A ground-state mean from energy bounds: a cluster–Ising model on a star with four arms

Each site has a spin ½ with Pauli matrices X, Y, Z, and a string is a product of these. Enclose ⟨O⟩ in any ground state, for
  (a) H = −2X₁Z₂Z₃Z₄Z₅ − 2Z₁X₂ − 2Z₁X₃ − 2Z₁X₄ − 2Z₁X₅ − X₁X₂ − X₁X₃ − X₁X₄ − X₁X₅
    O = Z₁X₂ + Z₁X₃ + Z₁X₄ + Z₁X₅
  (b) H = −2X₁Z₂Z₃Z₄Z₅ − 4Z₁X₂ − 4Z₁X₃ − Z₁X₄ − 2Z₁X₅ + 2Z₁Z₂ + 2Z₁Z₃ + Z₁Z₄ − Z₁Z₅
    O = −Z₁Z₂ − Z₁Z₃ − Z₁Z₄ + Z₁Z₅

Bounds are rounded outwards (lower ones down, upper ones up). Percentages come from the rounded numbers as printed.

(a) For an upper bound, start from the state with Z₁X₂ = Z₁X₃ = Z₁X₄ = Z₁X₅ = X₁Z₂Z₃Z₄Z₅ = 1. With c = cos θ and s = sin θ, U = exp(iθG/2) has U†PU = cP + i·sPG if P anticommutes with G. Apply U for
  G = Y₁, c₁ = 12/13, s₁ = −5/13
Only products of the fixed strings have nonzero means in the starting state, so ⟨X₁Z₂Z₃Z₄Z₅⟩ = ⟨Z₁X₂⟩ = ⟨Z₁X₃⟩ = ⟨Z₁X₄⟩ = ⟨Z₁X₅⟩ = c₁ = 12/13, ⟨X₁X₂⟩ = ⟨X₁X₃⟩ = ⟨X₁X₄⟩ = ⟨X₁X₅⟩ = −s₁ = 5/13. This gives ⟨H⟩ = −2·(12/13) − 2·(12/13) − 2·(12/13) − 2·(12/13) − 2·(12/13) − 5/13 − 5/13 − 5/13 − 5/13 = −140/13 ≤ −10.7692.

If K = H + λO has ⟨K⟩ ≥ L in every state, then in a ground state λ⟨O⟩ is at least L minus the trial energy.

For λ = 1/2, K = −2X₁Z₂Z₃Z₄Z₅ − (3/2)Z₁X₂ − (3/2)Z₁X₃ − (3/2)Z₁X₄ − (3/2)Z₁X₅ − X₁X₂ − X₁X₃ − X₁X₄ − X₁X₅. On any set of mutually anticommuting strings P, Σ⟨P⟩² ≤ 1, because the operator Σ⟨P⟩P has the mean Σ⟨P⟩² and squares to that same number. These inequalities can be added with weights. The weighted sets
  3 × {Z₁X₂, X₁X₂}
  3 × {Z₁X₃, X₁X₃}
  1 × {Z₁X₄, X₁X₂}
  1 × {Z₁X₄, X₁X₃}
  1 × {Z₁X₄, X₁X₄}
  3 × {Z₁X₅, X₁X₅}
  3 × {X₁Z₂Z₃Z₄Z₅, X₁X₄}
  1 × {X₁Z₂Z₃Z₄Z₅, X₁X₅}
add up to 4⟨X₁Z₂Z₃Z₄Z₅⟩² + 3⟨Z₁X₂⟩² + 3⟨Z₁X₃⟩² + 3⟨Z₁X₄⟩² + 3⟨Z₁X₅⟩² + 4⟨X₁X₂⟩² + 4⟨X₁X₃⟩² + 4⟨X₁X₄⟩² + 4⟨X₁X₅⟩² ≤ 16. By Cauchy–Schwarz, with each squared coupling divided by its coefficient in that sum,
  ⟨K⟩² ≤ 16·(4/4 + (9/4)/3 + (9/4)/3 + (9/4)/3 + (9/4)/3 + 1/4 + 1/4 + 1/4 + 1/4) = 80,
so ⟨O⟩ ≥ (−√80 + 10.7692)/(1/2) ≥ 3.649.

For λ = −1/2, K = −2X₁Z₂Z₃Z₄Z₅ − (5/2)Z₁X₂ − (5/2)Z₁X₃ − (5/2)Z₁X₄ − (5/2)Z₁X₅ − X₁X₂ − X₁X₃ − X₁X₄ − X₁X₅. The weighted sets
  5 × {Z₁X₂, X₁X₂}
  5 × {Z₁X₃, X₁X₃}
  1 × {Z₁X₄, X₁X₂}
  1 × {Z₁X₄, X₁X₃}
  3 × {Z₁X₄, X₁X₄}
  5 × {Z₁X₅, X₁X₅}
  3 × {X₁Z₂Z₃Z₄Z₅, X₁X₄}
  1 × {X₁Z₂Z₃Z₄Z₅, X₁X₅}
add up to 4⟨X₁Z₂Z₃Z₄Z₅⟩² + 5⟨Z₁X₂⟩² + 5⟨Z₁X₃⟩² + 5⟨Z₁X₄⟩² + 5⟨Z₁X₅⟩² + 6⟨X₁X₂⟩² + 6⟨X₁X₃⟩² + 6⟨X₁X₄⟩² + 6⟨X₁X₅⟩² ≤ 24. By Cauchy–Schwarz,
  ⟨K⟩² ≤ 24·(4/4 + (25/4)/5 + (25/4)/5 + (25/4)/5 + (25/4)/5 + 1/6 + 1/6 + 1/6 + 1/6) = 160,
so ⟨O⟩ ≤ (√160 − 10.7692)/(1/2) ≤ 3.760.

Hence 3.649 ≤ ⟨O⟩ ≤ 3.760, which is 1.4% of [−4, 4]. Numerically (uncertified) ⟨O⟩ ≈ 3.714.

(b) For an upper bound, start from the state with Z₁X₂ = Z₁X₃ = Z₁X₄ = Z₁X₅ = X₁Z₂Z₃Z₄Z₅ = 1. Apply U in turn for
  G = Y₂, c₁ = 24/25, s₁ = −7/25
  G = Y₃, c₂ = 24/25, s₂ = −7/25
  G = Y₄, c₃ = 24/25, s₃ = −7/25
  G = Y₅, c₄ = 24/25, s₄ = 7/25
Then ⟨X₁Z₂Z₃Z₄Z₅⟩ = c₁c₂c₃c₄ = 331776/390625, ⟨Z₁X₂⟩ = c₁ = 24/25, ⟨Z₁X₃⟩ = c₂ = 24/25, ⟨Z₁X₄⟩ = c₃ = 24/25, ⟨Z₁X₅⟩ = c₄ = 24/25, ⟨Z₁Z₂⟩ = s₁ = −7/25, ⟨Z₁Z₃⟩ = s₂ = −7/25, ⟨Z₁Z₄⟩ = s₃ = −7/25, ⟨Z₁Z₅⟩ = s₄ = 7/25. This gives ⟨H⟩ = −2·(331776/390625) − 4·(24/25) − 4·(24/25) − 24/25 − 2·(24/25) + 2·(−7/25) + 2·(−7/25) − 7/25 − 7/25 ≤ −13.9386.

For λ = 1, K = −2X₁Z₂Z₃Z₄Z₅ − 4Z₁X₂ − 4Z₁X₃ − Z₁X₄ − 2Z₁X₅ + Z₁Z₂ + Z₁Z₃. The weighted sets
  4 × {Z₁X₂, Z₁Z₂}
  4 × {Z₁X₃, Z₁Z₃}
  1 × {Z₁X₄}
  2 × {Z₁X₅}
  1 × {X₁Z₂Z₃Z₄Z₅, Z₁Z₂}
  1 × {X₁Z₂Z₃Z₄Z₅, Z₁Z₃}
add up to 2⟨X₁Z₂Z₃Z₄Z₅⟩² + 4⟨Z₁X₂⟩² + 4⟨Z₁X₃⟩² + ⟨Z₁X₄⟩² + 2⟨Z₁X₅⟩² + 5⟨Z₁Z₂⟩² + 5⟨Z₁Z₃⟩² ≤ 13. By Cauchy–Schwarz,
  ⟨K⟩² ≤ 13·(4/2 + 16/4 + 16/4 + 1 + 4/2 + 1/5 + 1/5) = 871/5,
so ⟨O⟩ ≥ (−√(871/5) + 13.9386) ≥ 0.740.

For λ = −1, K = −2X₁Z₂Z₃Z₄Z₅ − 4Z₁X₂ − 4Z₁X₃ − Z₁X₄ − 2Z₁X₅ + 3Z₁Z₂ + 3Z₁Z₃ + 2Z₁Z₄ − 2Z₁Z₅. The weighted sets
  8 × {Z₁X₂, Z₁Z₂}
  8 × {Z₁X₃, Z₁Z₃}
  2 × {Z₁X₄, Z₁Z₄}
  4 × {Z₁X₅, Z₁Z₅}
  3 × {X₁Z₂Z₃Z₄Z₅, Z₁Z₄}
  1 × {X₁Z₂Z₃Z₄Z₅, Z₁Z₅}
add up to 4⟨X₁Z₂Z₃Z₄Z₅⟩² + 8⟨Z₁X₂⟩² + 8⟨Z₁X₃⟩² + 2⟨Z₁X₄⟩² + 4⟨Z₁X₅⟩² + 8⟨Z₁Z₂⟩² + 8⟨Z₁Z₃⟩² + 5⟨Z₁Z₄⟩² + 5⟨Z₁Z₅⟩² ≤ 26. By Cauchy–Schwarz,
  ⟨K⟩² ≤ 26·(4/4 + 16/8 + 16/8 + 1/2 + 4/4 + 9/8 + 9/8 + 4/5 + 4/5) = 2691/10,
so ⟨O⟩ ≤ (√(2691/10) − 13.9386) ≤ 2.466.

Hence 0.740 ≤ ⟨O⟩ ≤ 2.466, which is 22% of [−4, 4]. Numerically ⟨O⟩ ≈ 1.319.